An electron and a repulsive charge in a spherical cavity: Temple and Lehmann bounds

In effective atomic units, H = −½∇² + 1/r acts in the 3D continuum region r < 10, with ψ = 0 at r = 10. Enclose E, the lowest level with ℓ = 2. Levels are counted within that sector.

Bounds, including intermediate ones, are rounded outwards (lower ones down, upper ones up). Gaps and percentages come from the printed numbers.

If E < ρ ≤ E₂, the second level, then (H − E)(H − ρ) ≥ 0. That gives Temple's E ≥ ⟨H⟩ − variance/(ρ − ⟨H⟩) whenever ⟨H⟩ < ρ. Since 1/r ≥ 0.1, and the second level without it is at least 0.4135, E₂ ≥ 0.5135. Rounding down, take ρ = 0.51.

Put r = 10x and write the radial function as r² f(x). On 0 < x < 1,
  Hf = [−x f″ − 6f′ + 20f]/(200x).
The measure is x⁶ dx, and f needs f(1) = 0. The first three basis functions are
  f₁ = 1 − x,  Hf₁ = (13/100)/x − 1/10
  f₂ = x − x²,  Hf₂ = −(3/100)/x + 17/100 − (1/10)x
  f₃ = x² − x³,  Hf₃ = −7/100 + (11/50)x − (1/10)x²
i, j | ⟨fᵢ, fⱼ⟩ | ⟨fᵢ, Hfⱼ⟩ | ⟨Hfᵢ, Hfⱼ⟩
1, 1 | 1/252 | 11/8400 | 499/1050000
1, 2 | 1/360 | 47/50400 | 193/525000
2, 2 | 1/495 | 1/1400 | 2059/6300000
1, 3 | 1/495 | 1/1440 | 769/2520000
2, 3 | 1/660 | 223/396000 | 251/840000
3, 3 | 1/858 | 23/49500 | 193/660000

Alone, f₁ has ⟨H⟩ = 33/100 ≈ 0.33000 and variance 0.01086. Subtracting 0.01086/0.18 ≈ 0.06033 gives E ≥ 0.2696.
The 2×2 secular equation 8400ε² − 8360ε + 1837 = 0 has roots 0.32752 and 0.66772 (rounded up), so E ≤ 0.32752. Lehmann's vector, which maximizes the Temple bound, is near
  f = 3f₁ − 2f₂ = 3 − 5x + 2x²,
  Hf = (9/20)/x − 16/25 + (1/5)x,
with ⟨H⟩ = 33/100 ≈ 0.33000 and variance 0.003224. Subtracting 0.003224/0.18 ≈ 0.01791 gives E ≥ 0.3120.
The 3×3 secular equation 700000ε³ − 1507000ε² + 944350ε − 171457 = 0 has roots 0.32336, 0.63320 and 1.1964 (rounded up), so E ≤ 0.32336. Lehmann's vector is near
  f = 11f₂ − 9f₃ = 11x − 20x² + 9x³,
  Hf = −(33/100)/x + 5/2 − (77/25)x + (9/10)x²,
with ⟨H⟩ = 45279/140000 ≈ 0.323421 and variance 1.076e-4. Subtracting 1.076e-4/0.1866 ≈ 0.000577 gives E ≥ 0.322844.

More polynomials close the gap, which is given relative to Δ = E₂ − E ≈ 0.288:
functions | Ritz upper | Temple with Ritz's vector | Lehmann lower | gap/Δ | seconds
1 | 0.331 | 0.269 | 0.269 | 0.22 | 0.002
2 | 0.328 | 0.299 | 0.312 | 0.056 | 0.003
3 | 0.32336 | 0.32227 | 0.32290 | 0.0016 | 0.003
4 | 0.32335 | 0.32259 | 0.32302 | 0.0011 | 0.003
6 | 0.3233154 | 0.3233107 | 0.3233135 | 6.6e-6 | 0.008
8 | 0.3233152855 | 0.3233152759 | 0.3233152820 | 1.2e-8 | 0.01

The lower bound that each floor gives, with three functions (the last is min Hψ/ψ for a polynomial with one node):
floor | ρ | Lehmann
potential's minimum | 0.5135 | 0.322914
local energy | 0.61 | 0.323086
At ρ = 0.51, raising the lower bound from 0.32290 to 0.3233152820 closes 90% of the 3-function gap.

The sector's lowest level of H + gr² is concave in g, with slope ⟨r²⟩. Local-energy bounds put it above 0.328160 at g = 0.0001, above 0.318450 at g = −0.0001 and below 0.323316 at g = 0. The two chords give 48.44 ≤ ⟨r²⟩ ≤ 48.66.